Ground state of 3 logarithmic charges on the interval (−1, 2) beside 3 fixed charges

3 classical unit charges move on the interval (−1, 2), with the pair energy −ln|x − x′|. Each also has the energy U(x) = −3 ln|x + 1| − (1/2) ln|x| − 3 ln|x − 2|, from a charge 3 fixed at −1, a charge 1/2 fixed at 0 and a charge 3 fixed at 2. Find the lowest energy E₀, and how many charges lie on each side of 0.

Bounds, including the cost of any other n, are rounded outwards (lower ones down, upper ones up). Gaps come from the printed bounds.

With the order fixed, and the number n of charges left of 0, every term is convex, so the energy lies above its tangent plane and a stationary point is that sector's minimum. Following Stieltjes, let y = Π(x − x_i). The force on x_i from the other mobile charges is y″/(2y′), and must equal U′ = −3/(x + 1) − (1/2)/x − 3/(x − 2). So (x³ − x² − 2x)y″ + (13x² − 7x − 2)y′ vanishes at all 3 zeros of y, and is a multiple of y. The leading power fixes the factor as 45x + λ, with λ still free.

Moving 45xy to the left leaves a tridiagonal eigenvalue problem for λ:
1 ↦ −45x
x ↦ −32x² − 7x − 2
x² ↦ −17x³ − 16x² − 8x
x³ ↦ −27x³ − 18x²
The leading minors of λ minus this matrix, by the three-term recursion, are
λ
λ² + 7λ − 90
λ³ + 23λ² − 234λ − 1440
λ⁴ + 50λ³ + 81λ² − 9900λ − 11340

The last has 4 real roots. Each gives a y with a different n, as isolating its zeros in interval arithmetic shows, so every sector is covered. Σx and E use the unrounded zeros.
λ | Σx | zeros | n | E, at least
−42.867 | −0.933 | −0.586, −0.286, −0.062 | 3 | 1.9762
−18.507 | 0.5 | −0.477, −0.124, 1.1 | 2 | −2.7993
−1.142 | 1.521 | −0.332, 0.611, 1.242 | 1 | −4.582190
12.516 | 2.324 | 0.238, 0.767, 1.319 | 0 | −4.1819
Each sector attains its E, so −4.582190 ≤ E₀ ≤ −4.582189, with n = 1. Any other n costs at least 0.40 more. For n = 1, y ≈ x³ − 1.521x² + 0.1437x + 0.2517.

Cluster bounds, for comparison. Averaging over all subsets of m charges, E is 6/(m(m − 1)) times the mean energy of a subset in the weaker field tU, with t = (m − 1)/2. The same equation gives a subset's minimum. The last column is the gap per pair, relative to the unit coupling.
m | t | best positions | minimum | factor | lower bound | gap
2 | 1/2 | −0.309, 1.095 | −1.72881 | 3 | −5.187 | 20%